Bottom of the lowest band, from local energies, in a body-centred cubic lattice with space group Im3̄m

A particle in the infinite continuum has H = −∇² + V, where

V = 2 C₁
C₁ = cos 2x cos y cos z + cyclic

Lengths are in units of a/2π and energies of (2πħ/a)²/2m, for a cube of side a. Reciprocal vectors G = (h, j, l) have integer entries with h + j + l even, and |G|² = h² + j² + l². Bound the least energy E₀, which is measured from V's mean. “+ cyclic” adds the two images, under x → y → z → x, of all the terms before it in its sum.

Bounds are rounded outwards (lower ones down, upper ones up). Percentages come from the printed numbers.

Term by term V ≥ −(2×3) = −6, and subdividing the cell proves V ≥ v = −3.01. To improve on E₀ ≥ −3.01, write H = (∇ + ∇S)†·(∇ + ∇S) + ε, with S real and periodic. Here ε = V + ∇²S − |∇S|² is the local energy of exp(−S). The first term is nonnegative and annihilates exp(−S), so min ε ≤ E₀ ≤ max ε (Barta).

Build S from C₁. Each symmetrized wave C below has −∇²C = tC, so its coefficient in ∇Cᵢ·∇Cⱼ is that in CᵢCⱼ times (tᵢ + tⱼ − t)/2.

wave | t | size at most
C₁ | 6 | 3
C₂ = cos(x + y) + cos(x − y) + cyclic | 2 | 6
C₃ = cos 2x + cos 2y + cos 2z | 4 | 3
C₄ = cos(2x + 2y) + cos(2x − 2y) + cyclic | 8 | 6
C₅ = cos 3x cos y + cos 3x cos z + cyclic | 10 | 6
C₆ = cos 3x cos 2y cos z + cos 3x cos y cos 2z + cyclic | 14 | 6
C₇ = cos 4x + cos 4y + cos 4z | 16 | 3
C₈ = cos(3x + 3y) + cos(3x − 3y) + cyclic | 18 | 6
C₉ = cos 4x cos 2y + cos 4x cos 2z + cyclic | 20 | 6
C₁₀ = cos 3x cos 3y cos 2z + cyclic | 22 | 3
C₁₁ = cos 4x cos 2y cos 2z + cyclic | 24 | 3

C₁² = 3/8 + (1/8) C₂ + (1/4) C₃ + (1/4) C₁ + (1/16) C₄ + (1/4) C₅ + (1/4) C₆ + (1/8) C₇ + (1/8) C₈ + (1/8) C₉ + (1/4) C₁₀ + (1/8) C₁₁, so |∇C₁|² = 9/4 + (5/8) C₂ + C₃ + (3/4) C₁ + (1/8) C₄ + (1/4) C₅ − (1/4) C₆ − (1/4) C₇ − (3/8) C₈ − (1/2) C₉ − (5/4) C₁₀ − (3/4) C₁₁

For S = s₁C₁, ε has mean −2.25 s₁², and its terms include C₁ times 2 − 6 s₁ − 0.75 s₁².

The coefficient 1/3 would make ∇²S cancel V. Tuned for a term-by-term estimate, S = 0.32 C₁ gives
ε = −0.2304 + 0.0032 C₁ − 0.064 C₂ − 0.1024 C₃ − 0.0128 C₄ − 0.0256 C₅ + 0.0256 C₆ + 0.0256 C₇ + 0.0384 C₈ + 0.0512 C₉ + 0.128 C₁₀ + 0.0768 C₁₁.
The waves add up to at most 2.3136 in size, so E₀ ≥ −2.544.

Tuned for the true minimum, S = 0.26 C₁ gives
ε = −0.1521 + 0.3893 C₁ − 0.04225 C₂ − 0.0676 C₃ − 0.00845 C₄ − 0.0169 C₅ + 0.0169 C₆ + 0.0169 C₇ + 0.02535 C₈ + 0.0338 C₉ + 0.0845 C₁₀ + 0.0507 C₁₁.
At (0, 0, π/2), ε ≈ −0.710, and subdivision proves −0.738 ≤ ε ≤ 1.33 everywhere.

Since min ε is concave in S, it can be maximized numerically, and then proved by subdivision. The listed waves join S in order of their terms' sizes in the last ε above. The shortfall is measured from the upper end of −0.2400 ≤ E₀ ≤ −0.2399, which Ritz's method and a Schur complement give in 838 fully symmetric functions (the ground state is positive, so it has that symmetry).

waves in S | rounded coefficient of C₁ | E₀ ≥ | relative shortfall | time
C₁ | 0.26 | −0.738 | 208% | 0.2 s
+ C₂, C₁₀ | 0.31 | −0.532 | 122% | 0.5 s
+ C₃, C₈, C₉ | 0.31 | −0.369 | 54% | 0.6 s
+ C₄, C₅, C₆, C₇, C₁₁ | 0.32 | −0.284 | 18% | 0.7 s

Second-order perturbation theory gives −2²×(3/8)/6 ≈ −0.2500, which is provably too low, by about 4.2% of |E₀|.

Scale V by λ, and compare the first row's bound and relative shortfall with those of the Schur complement on the 4 functions of least t, which lowers λV among the rest to a floor proved afresh for each λ. Barta's bounds use the unrounded coefficients.

λ | E₀ at most | floor of λV | rounded coefficient in S | Barta | Schur
0.25 | −0.0153675 | −0.751 | 0.078 | −0.0639 (316%) | −0.0153703 (0.018%)
1 | −0.2399 | −3.01 | 0.26 | −0.738 (208%) | −0.2424 (1.0%)
4 | −3.48 | −12.1 | 0.69 | −5.77 (66%) | −6.71 (93%)
16 | −28.5 | −48.1 | 1.7 | −33.1 (16%) | −51.3 (80%)

Barta's bound is the higher only at λ = 4 and 16.